Which solvable potential comes closest to a Cornell potential with a softened coupling for strangeonium?

In the continuum in three dimensions, H = −2∇² + V(r), in GeV and GeV⁻¹, for two quarks of mass 0.5, with V(r) = −0.6(1 − e^(−4r))/r + 0.16r. With n radial nodes, bound the levels (n = 0, ℓ = 3), (n = 1, ℓ = 2), (n = 0, ℓ = 6) and (n = 2, ℓ = 3) by pointwise comparison with solvable potentials. Errors, in brackets, are relative to the kinetic energy.

Bounds are rounded outwards (lower ones down, upper ones up). Errors and the gap come from the printed numbers.

Let U be V plus the centrifugal term. If U − W ≥ c everywhere, min–max puts each level above c plus W's level, and U − W ≤ c puts it below. Each c is proved in interval arithmetic, for rounded parameters. Only some of the forms tried are listed. On each side the last is the best, leaving aside any that barely improves on a simpler one. Errors are measured from the middle of the node count's interval.

For n = 0, ℓ = 3, U = −0.6(1 − e^(−4r))/r + 0.16r + 24/r², and a validated node count gives 1.79217 < E < 1.79218, with a kinetic energy near 0.654.
- The Coulomb form, W = 2[s(s − 1)/r² − b/r], has the level 2[−b²/(2n + 2s)²]. With s = 4 and b = 4.46: W = 24/r² − 8.92/r and U − W ≥ 2.3075, tightest at r ≈ 7.2. Adding 2[−(4.46/8)²] ≈ −0.6216 gives E ≥ 1.685 (16%).
- The Pöschl–Teller form, W = 2[α²s(s − 1)/sinh²(αr) − α²b(b + 1) sech²(αr)], has the level 2[−α²(b − s − 2n)²] if b > s + 2n. With α = 0.072, s = 3.7 and b = 16: W = 0.10357632/sinh²(0.072r) − 2.820096 sech²(0.072r) and U − W ≥ 3.35752, tightest at r ≈ 5.5 and 9.3. Adding 2[−(0.072·12.3)²] ≈ −1.56857 gives E ≥ 1.7889 (0.50%).
- From below, the search found no gain from moving s away from 4 in the Coulomb form.
- The oscillator form, W = 2[s(s − 1)/r² + b²r²], has the level 2[b(4n + 2s + 1)]. With s = 4 and b = 0.0735: W = 24/r² + 0.0108045r² and U − W ≤ 0.5138, tightest at r ≈ 7.9. Adding 2[0.0735·9] ≈ 1.3230 gives E ≤ 1.837 (6.9%).
- The trigonometric Rosen–Morse form, W = 2[s(s − 1)α²/sin²(αr) − bα cot(αr)], has the level 2[−b²/(2n + 2s)² + α²(n + s)²] inside a wall at π/α. With α = 0.13, s = 5.06 and b = 4.77: W = 0.69437368/sin²(0.13r) − 1.2402 cot(0.13r) and U − W ≤ 1.37723, tightest at r ≈ 5.5 and 9.6. Adding 2[0.6578² − (4.77/10.12)²] ≈ 0.421072 gives E ≤ 1.7984 (0.95%).
- From above, the search found no gain from moving s away from 4 in the oscillator form.
The gap is 1.5%. This is how far the two best curves lie from U:
r | 4 | 5.6 | 7.5 | 9.7 | 12
probability inside r | 2% | 15% | 49% | 85% | 98%
Pöschl–Teller, below | 0.0162 | 0.0001 | 0.0013 | 0.0002 | 0.0152
trigonometric Rosen–Morse, above | 0.0337 | 0.00005 | 0.0033 | 0.0005 | 0.0216

For n = 1, ℓ = 2, U = −0.6(1 − e^(−4r))/r + 0.16r + 12/r², and a validated node count gives 2.0038 < E < 2.0039, with a kinetic energy near 0.726.
- Coulomb, with s = 3 and b = 4.44: W = 12/r² − 8.88/r and U − W ≥ 2.3019, tightest at r ≈ 7.2. Adding 2[−(4.44/8)²] ≈ −0.6161 gives E ≥ 1.685 (44%).
- Pöschl–Teller, with α = 0.074, s = 2.74 and b = 15.9: W = 0.0522147552/sinh²(0.074r) − 2.94291192 sech²(0.074r) and U − W ≥ 3.3559, tightest at r ≈ 11. Adding 2[−(0.074·11.16)²] ≈ −1.3640 gives E ≥ 1.991 (1.8%).
- Oscillator, with s = 3 and b = 0.0681: W = 12/r² + 0.00927522r² and U − W ≤ 0.6221, tightest at r ≈ 9.0. Adding 2[0.0681·11] ≈ 1.4982 gives E ≤ 2.121 (16%).
- Trigonometric Rosen–Morse, with α = 0.14, s = 3.9 and b = 3.86: W = 0.443352/sin²(0.14r) − 1.0808 cot(0.14r) and U − W ≤ 1.3945, tightest at r ≈ 3.7 and 11. Adding 2[0.686² − (3.86/9.8)²] ≈ 0.6309 gives E ≤ 2.026 (3.1%).

For n = 0, ℓ = 6, U = −0.6(1 − e^(−4r))/r + 0.16r + 84/r², and a validated node count gives 2.60042 < E < 2.60043, with a kinetic energy near 0.905.
- Coulomb, with s = 7 and b = 9.34: W = 84/r² − 18.68/r and U − W ≥ 3.4016, tightest at r ≈ 11. Adding 2[−(9.34/14)²] ≈ −0.8902 gives E ≥ 2.511 (9.9%).
- Pöschl–Teller, with α = 0.049, s = 6.57 and b = 28.6: W = 0.1757287098/sinh²(0.049r) − 4.06518112 sech²(0.049r) and U − W ≥ 4.92923, tightest at r ≈ 13. Adding 2[−(0.049·22.03)²] ≈ −2.33051 gives E ≥ 2.5987 (0.19%).
- Oscillator, with s = 7 and b = 0.0605: W = 84/r² + 0.0073205r² and U − W ≤ 0.8202, tightest at r ≈ 11. Adding 2[0.0605·15] ≈ 1.8150 gives E ≤ 2.636 (3.9%).
- Trigonometric Rosen–Morse, with α = 0.09, s = 8.84 and b = 9.85: W = 1.12275072/sin²(0.09r) − 1.773 cot(0.09r) and U − W ≤ 1.95804, tightest at r ≈ 8.8 and 13. Adding 2[0.7956² − (9.85/17.68)²] ≈ 0.64518 gives E ≤ 2.6033 (0.32%).

For n = 2, ℓ = 3, U = −0.6(1 − e^(−4r))/r + 0.16r + 24/r², and a validated node count gives 2.7203 < E < 2.7204, with a kinetic energy near 0.951.
- Coulomb, with s = 4 and b = 7.55: W = 24/r² − 15.1/r and U − W ≥ 3.0463, tightest at r ≈ 9.5. Adding 2[−(7.55/12)²] ≈ −0.7917 gives E ≥ 2.254 (49%).
- Pöschl–Teller, with α = 0.056, s = 3.68 and b = 24.3: W = 0.0618569728/sinh²(0.056r) − 3.85596288 sech²(0.056r) and U − W ≥ 4.4385, tightest at r ≈ 4.7 and 14. Adding 2[−(0.056·16.62)²] ≈ −1.7325 gives E ≥ 2.706 (1.5%).
- Oscillator, with s = 4 and b = 0.0582: W = 24/r² + 0.00677448r² and U − W ≤ 0.8946, tightest at r ≈ 12. Adding 2[0.0582·17] ≈ 1.9788 gives E ≤ 2.874 (16%).
- Trigonometric Rosen–Morse, with α = 0.11, s = 5.27 and b = 6.03: W = 0.54457018/sin²(0.11r) − 1.3266 cot(0.11r) and U − W ≤ 1.8161, tightest at r ≈ 4.5 and 14. Adding 2[0.7997² − (6.03/14.54)²] ≈ 0.9351 gives E ≤ 2.752 (3.3%).

By these comparisons, the step from (n = 0, ℓ = 3) up to (n = 1, ℓ = 2) is between 0.192 and 0.238, which proves their order.